Ground-state bootstrap of an anharmonic well in a magnetic field

A spinless particle of unit mass and charge moves in ℝ³, with ħ = 1, in a uniform field B = 0.5 along z. H = ½(p − A)² + V, with A = ½B(−y, x, 0) and
  V = −3(x² + y² + z²) + 0.5(x² + y² + z²)².
Bound the ground energy E₀ on both sides.

Bounds, including those on V and trial energies, are rounded outwards (lower ones down, upper ones up). Widths and growth factors come from the printed numbers, and keep two significant digits.

Expanded,
  H = 0.5p_x² + 0.5p_y² + 0.5p_z² − 0.25xp_y + 0.25yp_x + 0.5x⁴ + x²y² + x²z² + 0.5y⁴ + y²z² + 0.5z⁴ − 2.96875x² − 2.96875y² − 3z².
Means are averaged over the symmetries z → −z; (x, y) → (−x, −y); y → −y with complex conjugation; (x, y) → (y, −x). H also conserves xp_y − yp_x. The equations of motion are
  i[H, x] = p_x + 0.25y
  i[H, y] = p_y − 0.25x
  i[H, z] = p_z
  i[H, p_x] = 0.25p_y − 2x³ − 2xy² − 2xz² + 5.9375x
  i[H, p_y] = −0.25p_x − 2x²y − 2y³ − 2yz² + 5.9375y
  i[H, p_z] = −2x²z − 2y²z − 2z³ + 6z
and stationarity gives
  O = xp_x: (16⟨p_x²⟩ + 4⟨xp_y⟩ + 4⟨yp_x⟩ − 32⟨x⁴⟩ − 32⟨x²y²⟩ − 32⟨x²z²⟩ + 95⟨x²⟩)/16 = 0
  O = yp_y: (16⟨p_y²⟩ − 4⟨xp_y⟩ − 4⟨yp_x⟩ − 32⟨x²y²⟩ − 32⟨y⁴⟩ − 32⟨y²z²⟩ + 95⟨y²⟩)/16 = 0
  O = zp_z: ⟨p_z²⟩ − 2⟨x²z²⟩ − 2⟨y²z²⟩ − 2⟨z⁴⟩ + 6⟨z²⟩ = 0
No operator lowers the ground energy, so ⟨O†[H, O]⟩ ≥ 0:
  O = x − iy: −⟨xp_y⟩ + ⟨yp_x⟩ + 0.25⟨x²⟩ + 0.25⟨y²⟩ + 1 ≥ 0
  O = p_x + ip_y: (−4⟨p_x²⟩ − 4⟨p_y²⟩ + 32⟨x³p_y⟩ − 32⟨x²yp_x⟩ + 32⟨xy²p_y⟩ + 32⟨xz²p_y⟩ − 32⟨y³p_x⟩ − 32⟨yz²p_x⟩ − 95⟨xp_y⟩ + 95⟨yp_x⟩ + 64⟨x²⟩ + 64⟨y²⟩ + 32⟨z²⟩ − 95)/16 ≥ 0
  O = p_x − ip_y: (4⟨p_x²⟩ + 4⟨p_y²⟩ − 32⟨x³p_y⟩ + 32⟨x²yp_x⟩ − 32⟨xy²p_y⟩ − 32⟨xz²p_y⟩ + 32⟨y³p_x⟩ + 32⟨yz²p_x⟩ + 95⟨xp_y⟩ − 95⟨yp_x⟩ + 64⟨x²⟩ + 64⟨y²⟩ + 32⟨z²⟩ − 95)/16 ≥ 0
  O = p_x − ix: (−32⟨p_x²⟩ + 8⟨xp_y⟩ − 8⟨yp_x⟩ − 64⟨x⁴⟩ − 64⟨x²y²⟩ − 64⟨x²z²⟩ + 286⟨x²⟩ + 32⟨y²⟩ + 32⟨z²⟩ − 79)/32 ≥ 0
  O = p_z − iz: −⟨p_z²⟩ − 2⟨x²z²⟩ − 2⟨y²z²⟩ − 2⟨z⁴⟩ + ⟨x²⟩ + ⟨y²⟩ + 9⟨z²⟩ − 2.5 ≥ 0
Products of x and p are Weyl-ordered.

The lowest Landau level and V ≥ −4.501, which a sum of squares proves, give E₀ ≥ −4.251. With mixed moments, H equals −4.2 + Σ v†Gv, where the positive pivots of G's Gaussian elimination show that it is a sum of squares:
  v = (x² + y² + z², 1), G = [0.5, −1.55; −1.55, 4.93], pivots ≈ 0.50, 0.13
    v†Gv = 0.5x⁴ + x²y² + x²z² + 0.5y⁴ + y²z² + 0.5z⁴ − 3.1x² − 3.1y² − 3.1z² + 4.93
  v = (p_y, ip_x, iy, x), G = [0.5, −0.241, −0.254, −0.125; −0.241, 0.5, 0.125, 0.254; −0.254, 0.125, 0.13125, 0.0649; −0.125, 0.254, 0.0649, 0.13125], pivots ≈ 0.50, 0.38, 0.0022, 0.0022
    v†Gv = 0.5p_x² + 0.5p_y² − 0.25xp_y + 0.25yp_x + 0.13125x² + 0.13125y² − 0.508
  v = (ip_z, z), G = [0.5, 0.222; 0.222, 0.1], pivots ≈ 0.50, 0.0014
    v†Gv = 0.5p_z² + 0.1z² − 0.222
So E₀ ≥ −4.2.

By themselves, squares O†O with O above weight 2 add nothing, since their leading terms can't cancel. They count in the rows that impose both ⟨O†O⟩ ≥ 0 and ⟨O†[H, O]⟩ ≥ 0. The weights are 1 for x, y and z and 2 for each momentum. The table has the least and greatest ⟨H⟩ that the constraints allow, for all O up to a weight, from exactly checked semidefinite duals. The width between them is relative to E₀ − min V ≈ 1.70.

constraints | free moments | lower | upper | width | seconds
squares only | 9 | −4.07 | none | — | 0.03
both, weight 2 | 9 | −4.07 | −1.96 | 1.2 | 0.07
both, weight 3 | 22 | −2.876 | −1.96 | 0.54 | 0.2
both, weight 4 | 44 | −2.7997 | −2.59 | 0.12 | 1
both, weight 5 | 83 | −2.797974 | −2.79754 | 2.6×10⁻⁴ | 6
both, weight 6 | 142 | −2.79791573 | −2.79791543 | 1.8×10⁻⁷ | 71

A trial state with 24 oscillator states a mode gives E₀ ≤ −2.7979142. With constraints left out at weight 5, each bound's distance from the opposite end of the best interval, [−2.79791573, −2.79791543], grows by the factor in brackets:

restriction | lower | upper
momenta appear in no product | −3.03 (×4000) | −1.96 (×2200)
no product of two momenta | −2.8027 (×82) | −2.711 (×230)
no O above weight 2 mixes variables | −3.21 (×7000) | −1.97 (×2200)
⟨O†[H, O]⟩ ≥ 0 only to weight 4, stationarity kept | −2.7997 (×30) | −2.59 (×550)
⟨O†O⟩ only to weight 4 | −2.79843 (×8.8) | −2.762 (×96)

With ⟨H⟩ at most the trial state's energy, the constraints bound other means, beside uncertified values.

mean of | certified at weight 5 | an optimum with squares only
L = xp_y − yp_x | [−0.00001, 0.00001] | 0 within 10⁻⁴
x² + y² | [1.75003, 1.75024] | 1.97
(x² + y²)² | [4.53523, 4.53588] | 4.77

The trial states (x + iy)ᵐ exp(−(x² + y²)/4v − z²/2.64) have energies
  m = 0: 0.25/v − 187639/165000 − 4.6175v + 4v² ≤ −2.063 at v = 0.65
  m = 1: 0.5/v − 228889/165000 − 9.235v + 12v² ≤ −2.013 at v = 0.48
At B = 0, weight 5 and a trial state put the ground energy in [−2.853475, −2.853394], so the diamagnetic shift is in [0.0554782, 0.0555596]. In other fields, at weight 5:

B | E₀ | ⟨xp_y − yp_x⟩
0.25 | [−2.83941, −2.83926] | [−0.0001, 0.0001]
0.75 | [−2.73083, −2.73011] | [−0.0001, 0.0005]
1 | [−2.6409, −2.6387] | [−0.001, 0.025]